Three-index conditions on a few orbitals: Re₂, (12e, 11o)

The bond length is set to 2.08 Å. H is the Coulomb Hamiltonian of 12 electrons in the 11 natural orbitals of a ¹Ag CASSCF/def2-SVP (core potential on Re) solution, with 9 inner orbitals (3 ag, 1 b₂g, 1 b₃g, 2 b₁u, 1 b₂u, 1 b₃u) kept full. This finite model is defined by its integrals in double precision, and its lower bounds say nothing about the continuum.

Orbitals (D2h labels; main atomic weights):
1 (b₁u): σ*; Re 6s 82%, Re 5d 16%
2 (ag): σ; Re 5d 97%
3 (b₂u), 4 (b₃u): π; Re 5d 99%
5 (ag), 6 (b₁g): δ; Re 5d 100%
7 (au), 8 (b₁u): δ*; Re 5d 99%
9 (b₂g), 10 (b₃g): π*; Re 5d 97%
11 (b₁u): σ*; Re 5d 79%, Re 6s 17%

The determinant Φ with occupations |22222200000⟩ lies at −154.6216 hartree. E is H's lowest singlet eigenvalue, in millihartree (mEh) from there, and −E will be called the correlation energy. On which orbitals must T1 and T2′ be imposed to mend the DQG lower bound?

Energy bounds are rounded outwards (lower ones down, upper ones up). The gaps and percentages that follow come from the printed numbers.

⟨H⟩ is linear in the one- and two-electron density matrices (the moments), so its minimum under conditions that every state obeys is a lower bound, here certified in interval arithmetic. The minimizing moments are called the optimum. With annihilators a, occupations n = a†a and their total N, ⟨B†B⟩ ≥ 0 for any linear combination B of monomials aa (D), a†a† (Q) or a†a (G). For aaa (T1) or a†aa (T2), the three-electron terms cancel in ⟨B†B + BB†⟩ ≥ 0. T2′ is ⟨B†B + CC†⟩ ≥ 0, where C is of type a†aa and B adds single annihilators to it. The moments are spin-invariant, and obey the sum rules ⟨X(N − 12)⟩ = ⟨XS_z⟩ = 0 for X = 1 or a†a.

Full CI (7,828 ¹Ag functions) gives a state Ψ with the leading weights |22222200000⟩ 0.561, |22222020000⟩ 0.068, |22220202000⟩ 0.068, |22221111000⟩ 0.060, |22220022000⟩ 0.019, |22211201100⟩ 0.014 and occupations 1.991, 1.888, 1.869, 1.869, 1.628, 1.628, 0.375, 0.375, 0.132, 0.132, 0.112. With such a weight, Φ may lie well above the Hartree–Fock determinant, which would make relative gaps look smaller. Another singlet lies only about 57 mEh higher, so an optimum may resemble a mixture of states more than Ψ. Ψ proves E ≤ −409.88 and is numerically exact, so a lower bound's gap to that is its own slack. DQG gives E ≥ −448.4 in 0.3 s, a gap of 38.52 mEh, or 9.4% of the correlation energy.

Restricted to k orbitals, T1 and T2′ are matrices with one row for each operator, or k(2k² − k + 1) spin-adapted rows. The DQG optimum, with (uncertified) occupations 1.913, 1.873, 1.851, 1.851, 1.588, 1.588, 0.443, 0.443, 0.157, 0.157, 0.137, violates them by over 10⁻⁵ on 2 of the 55 pairs, 40 of the 165 triples and 184 of the 330 quadruples of orbitals. An eigenvalue is the least value of a condition's mean square over B with coefficients of norm 1. Each line below adds the conditions on one of the most violated sets to DQG, or on all sets of a size at once, as separate matrices.
orbitals | rows | lowest eigenvalue | E ≥ | DQG gap closed
{1,2} | 14 | −0.0055 | −448.4 | 0%
{2,11} | 14 | −0.0013 | −448.4 | 0%
{1,2,11} | 48 | −0.022 | −447.9 | 1.3%
{1,2,7} | 48 | −0.0066 | −448.4 | 0%
{1,2,8} | 48 | −0.0066 | −448.4 | 0%
{5,6,7,8} | 116 | −0.033 | −448.2 | 0.5%
{1,2,7,11} | 116 | −0.023 | −447.9 | 1.3%
{1,2,8,11} | 116 | −0.023 | −447.9 | 1.3%
{1,2,5,11} | 116 | −0.023 | −447.9 | 1.3%
all pairs | 770 | – | −448.4 | 0%
all triples | 7920 | – | −447.9 | 1.3%

Now grow the best of those quadruples, 1 [σ*], 2 [σ], 5 [δ] and 11 [σ*], by adding each time the orbital that exposes the lowest eigenvalue. The DQG optimum violates T1 on the set. Take B₁ = a₁₁↑a₁↓a₁↑ and B₂ = a₁₁↑a₂↓a₂↑ (braces are anticommutators).
rounded mean of | Ψ | DQG
{B₁†, B₁} = n₁↑n₁↓n₁₁↑ + (1−n₁↑)(1−n₁↓)(1−n₁₁↑) = 1 − n₁↑ − n₁↓ − n₁₁↑ + n₁↑n₁↓ + n₁↑n₁₁↑ + n₁↓n₁₁↑ | 0.057 | 0.055
{B₂†, B₂} = n₂↑n₂↓n₁₁↑ + (1−n₂↑)(1−n₂↓)(1−n₁₁↑) | 0.003 | −0.001
{B₁†, B₂} = [n₁₁↑ + (1−n₁₁↑)]a†₁↑a†₁↓a₂↓a₂↑ = a†₁↑a†₁↓a₂↓a₂↑ | 0.005 | 0.022
The last column's −0.001 for B₂ is already impossible, and the cross term makes it worse. For B = B₁ − 2B₂, ⟨B†B + BB†⟩ = 0.055 − 4×0.001 − 4×0.022 = −0.037, against 0.049 in Ψ.
The DQG optimum violates T2′ on the set. Take B₁ = a†₁₁↓a₂↑a₁↓ and B₂ = a†₁↑a₁₁↑a₂↑.
rounded mean of | Ψ | DQG
{B₁†, B₁} = n₁↓n₂↑(1−n₁₁↓) + (1−n₁↓)(1−n₂↑)n₁₁↓ = n₁₁↓ + n₁↓n₂↑ − n₁↓n₁₁↓ − n₂↑n₁₁↓ | 0.914 | 0.900
{B₂†, B₂} = (1−n₁↑)n₂↑n₁₁↑ + n₁↑(1−n₂↑)(1−n₁₁↑) | 0.012 | 0.000
{B₁†, B₂} = −[n₂↑ + (1−n₂↑)]a†₁↑a†₁↓a₁₁↓a₁₁↑ = −a†₁↑a†₁↓a₁₁↓a₁₁↑ | 0.027 | 0.096
In the last column B₂ has a mean square of about zero, which by Cauchy–Schwarz leaves no room for such a cross term. For B = B₁ − 6B₂, ⟨B†B + BB†⟩ = 0.900 + 36×0.000 − 12×0.096 = −0.252, against 1.022 in Ψ. With 116 rows on {1,2,5,11} (0.3 s), E ≥ −447.9: 1.3% of the DQG gap is closed.

Adding orbital 3, 4, 6, 7, 8, 9 or 10 would expose an eigenvalue of −0.0013, −0.0013, −0.0079, −0.0039, −0.025, −0.0015 or −0.0015, so 8 [δ*] is next. The previous optimum violates T1 on the enlarged set. Take B₁ = a₁₁↑a₈↑a₅↑ and B₂ = a₁₁↑a₂↑a₁↑.
rounded mean of | Ψ | optimum
{B₁†, B₁} = n₅↑n₈↑n₁₁↑ + (1−n₅↑)(1−n₈↑)(1−n₁₁↑) = 1 − n₅↑ − n₈↑ − n₁₁↑ + n₅↑n₈↑ + n₅↑n₁₁↑ + n₈↑n₁₁↑ | 0.0301 | 0.0405
{B₂†, B₂} = n₁↑n₂↑n₁₁↑ + (1−n₁↑)(1−n₂↑)(1−n₁₁↑) | 0.0098 | 0.0000
{B₁†, B₂} = [n₁₁↑ + (1−n₁₁↑)]a†₅↑a†₈↑a₂↑a₁↑ = a†₅↑a†₈↑a₂↑a₁↑ | 0.0001 | 0.0081
In the last column B₂ has a mean square of about zero, which by Cauchy–Schwarz leaves no room for such a cross term. For B = B₁ − 4B₂, ⟨B†B + BB†⟩ = 0.0405 + 16×0.0000 − 8×0.0081 = −0.0243, against 0.1861 in Ψ.
The previous optimum violates T2′ on the enlarged set. Take B₁ = a†₈↓a₁₁↓a₁₁↑ and B₂ = a†₅↑a₁₁↑a₂↑.
rounded mean of | Ψ | optimum
{B₁†, B₁} = (1−n₈↓)n₁₁↑n₁₁↓ + n₈↓(1−n₁₁↑)(1−n₁₁↓) = n₈↓ − n₈↓n₁₁↑ − n₈↓n₁₁↓ + n₁₁↑n₁₁↓ | 0.175 | 0.211
{B₂†, B₂} = n₂↑(1−n₅↑)n₁₁↑ + (1−n₂↑)n₅↑(1−n₁₁↑) | 0.015 | 0.004
{B₁†, B₂} = −[n₁₁↑ + (1−n₁₁↑)]a†₅↑a†₁₁↓a₈↓a₂↑ = −a†₅↑a†₁₁↓a₈↓a₂↑ | −0.036 | −0.046
In the last column the cross term's size exceeds the Cauchy–Schwarz limit √(0.211×0.004) = 0.029. For B = B₁ + 4B₂, ⟨B†B + BB†⟩ = 0.211 + 16×0.004 − 8×0.046 = −0.093, against 0.127 in Ψ. With 230 rows on {1,2,5,8,11} (0.4 s), E ≥ −446.5: 4.9% of the DQG gap is closed.

Adding orbital 3, 4, 6, 7, 9 or 10 would expose an eigenvalue of −0.0019, −0.0019, −0.0079, −0.0077, −0.0023 or −0.0023, so 6 [δ] is next. The previous optimum violates T2′ on the enlarged set. Take B₁ = a†₆↑a₂↑a₁↑, B₂ = a†₆↓a₁₁↑a₂↓, B₃ = a†₆↓a₁₁↓a₂↑ and B₄ = a†₆↑a₁₁↑a₂↑, with {B₁†, B₂} = 0.
rounded mean of | Ψ | optimum
{B₁†, B₁} = n₁↑n₂↑(1−n₆↑) + (1−n₁↑)(1−n₂↑)n₆↑ = n₆↑ + n₁↑n₂↑ − n₁↑n₆↑ − n₂↑n₆↑ | 0.172715 | 0.184925
{B₂†, B₂} = n₂↓(1−n₆↓)n₁₁↑ + (1−n₂↓)n₆↓(1−n₁₁↑) | 0.031934 | 0.036182
{B₃†, B₃} = n₂↑(1−n₆↓)n₁₁↓ + (1−n₂↑)n₆↓(1−n₁₁↓) | 0.024067 | 0.024461
{B₄†, B₄} = n₂↑(1−n₆↑)n₁₁↑ + (1−n₂↑)n₆↑(1−n₁₁↑) | 0.014528 | 0.005143
{B₁†, B₃} = −[n₂↑ + (1−n₂↑)]a†₁↑a†₆↓a₁₁↓a₆↑ = −a†₁↑a†₆↓a₁₁↓a₆↑ | 0.000355 | 0.001405
{B₁†, B₄} = −[n₂↑(1−n₆↑) − (1−n₂↑)n₆↑]a†₁↑a₁₁↑ = −(n₂↑ − n₆↑)a†₁↑a₁₁↑ | 0.000743 | 0.018823
{B₂†, B₃} = [(1−n₆↓) + n₆↓]a†₂↓a†₁₁↑a₁₁↓a₂↑ = a†₂↓a†₁₁↑a₁₁↓a₂↑ | −0.016954 | −0.023413
{B₂†, B₄} = −[n₁₁↑ + (1−n₁₁↑)]a†₂↓a†₆↑a₆↓a₂↑ = −a†₂↓a†₆↑a₆↓a₂↑ | 0.007415 | 0.004095
{B₃†, B₄} = −[n₂↑ + (1−n₂↑)]a†₆↑a†₁₁↓a₁₁↑a₆↓ = −a†₆↑a†₁₁↓a₁₁↑a₆↓ | −0.000453 | −0.007626
For B = 2B₁ − 5B₂ − 11B₃ − 20B₄, the last column gives ⟨B†B + BB†⟩ = 4×0.184925 + 25×0.036182 + 121×0.024461 + 400×0.005143 − 44×0.001405 − 80×0.018823 − 110×0.023413 + 200×0.004095 − 440×0.007626 = −0.018299, against 9.556197 in Ψ. With 402 rows on {1,2,5,6,8,11} (0.5 s), E ≥ −446.3: 5.5% of the DQG gap is closed.

Adding orbital 3, 4, 7, 9 or 10 would expose an eigenvalue of −0.0041, −0.0041, −0.051, −0.011 or −0.011, so 7 [δ*] is next. The previous optimum violates T1 on the enlarged set. Take B₁ = a₈↑a₇↑a₆↓ and B₂ = a₈↓a₈↑a₅↑.
rounded mean of | Ψ | optimum
{B₁†, B₁} = n₆↓n₇↑n₈↑ + (1−n₆↓)(1−n₇↑)(1−n₈↑) = 1 − n₆↓ − n₇↑ − n₈↑ + n₆↓n₇↑ + n₆↓n₈↑ + n₇↑n₈↑ | 0.018 | 0.014
{B₂†, B₂} = n₅↑n₈↑n₈↓ + (1−n₅↑)(1−n₈↑)(1−n₈↓) | 0.004 | 0.007
{B₁†, B₂} = −[n₈↑ + (1−n₈↑)]a†₆↓a†₇↑a₈↓a₅↑ = −a†₆↓a†₇↑a₈↓a₅↑ | 0.000 | 0.023
In the last column the cross term's size exceeds the Cauchy–Schwarz limit √(0.014×0.007) = 0.010. For B = B₁ − B₂, ⟨B†B + BB†⟩ = 0.014 + 0.007 − 2×0.023 = −0.025, against 0.022 in Ψ.
The previous optimum violates T2′ on the enlarged set. Take B₁ = a†₇↓a₈↑a₇↑ and B₂ = a†₅↓a₇↑a₆↑.
rounded mean of | Ψ | optimum
{B₁†, B₁} = n₇↑(1−n₇↓)n₈↑ + (1−n₇↑)n₇↓(1−n₈↑) = n₇↓ − n₇↑n₇↓ + n₇↑n₈↑ − n₇↓n₈↑ | 0.031 | 0.019
{B₂†, B₂} = (1−n₅↓)n₆↑n₇↑ + n₅↓(1−n₆↑)(1−n₇↑) | 0.015 | 0.006
{B₁†, B₂} = −[n₇↑ + (1−n₇↑)]a†₅↓a†₈↑a₇↓a₆↑ = −a†₅↓a†₈↑a₇↓a₆↑ | 0.000 | 0.023
In the last column the cross term's size exceeds the Cauchy–Schwarz limit √(0.019×0.006) = 0.011. For B = B₁ − B₂, ⟨B†B + BB†⟩ = 0.019 + 0.006 − 2×0.023 = −0.021, against 0.046 in Ψ. With 644 rows on {1,2,5,6,7,8,11} (1.1 s), E ≥ −443.6: 12% of the DQG gap is closed.

Adding orbital 3, 4, 9 or 10 would expose an eigenvalue of −0.0076, −0.0076, −0.0083 or −0.0083, so 9 [π*] is next. With 968 rows on {1,2,5,6,7,8,9,11} (1.0 s), E ≥ −443.3: 13% of the DQG gap is closed.

Adding orbital 3, 4 or 10 would expose an eigenvalue of −0.018, −0.024 or −0.022, so 4 [π] is next. With 1,386 rows on {1,2,4,5,6,7,8,9,11} (2.0 s), E ≥ −439.0: 24% of the DQG gap is closed.

Adding orbital 3 or 10 would expose an eigenvalue of −0.026 or −0.022, so 3 [π] is next. With 1,910 rows on {1,2,3,4,5,6,7,8,9,11} (3.2 s), E ≥ −434.7: 36% of the DQG gap is closed.

Orbital 10 [π*] comes last. With 2,552 rows on {1,2,3,4,5,6,7,8,9,10,11} (6.0 s), E ≥ −417.29: 81% of the DQG gap is closed, and 7.41 mEh (1.8% of the correlation energy) is left.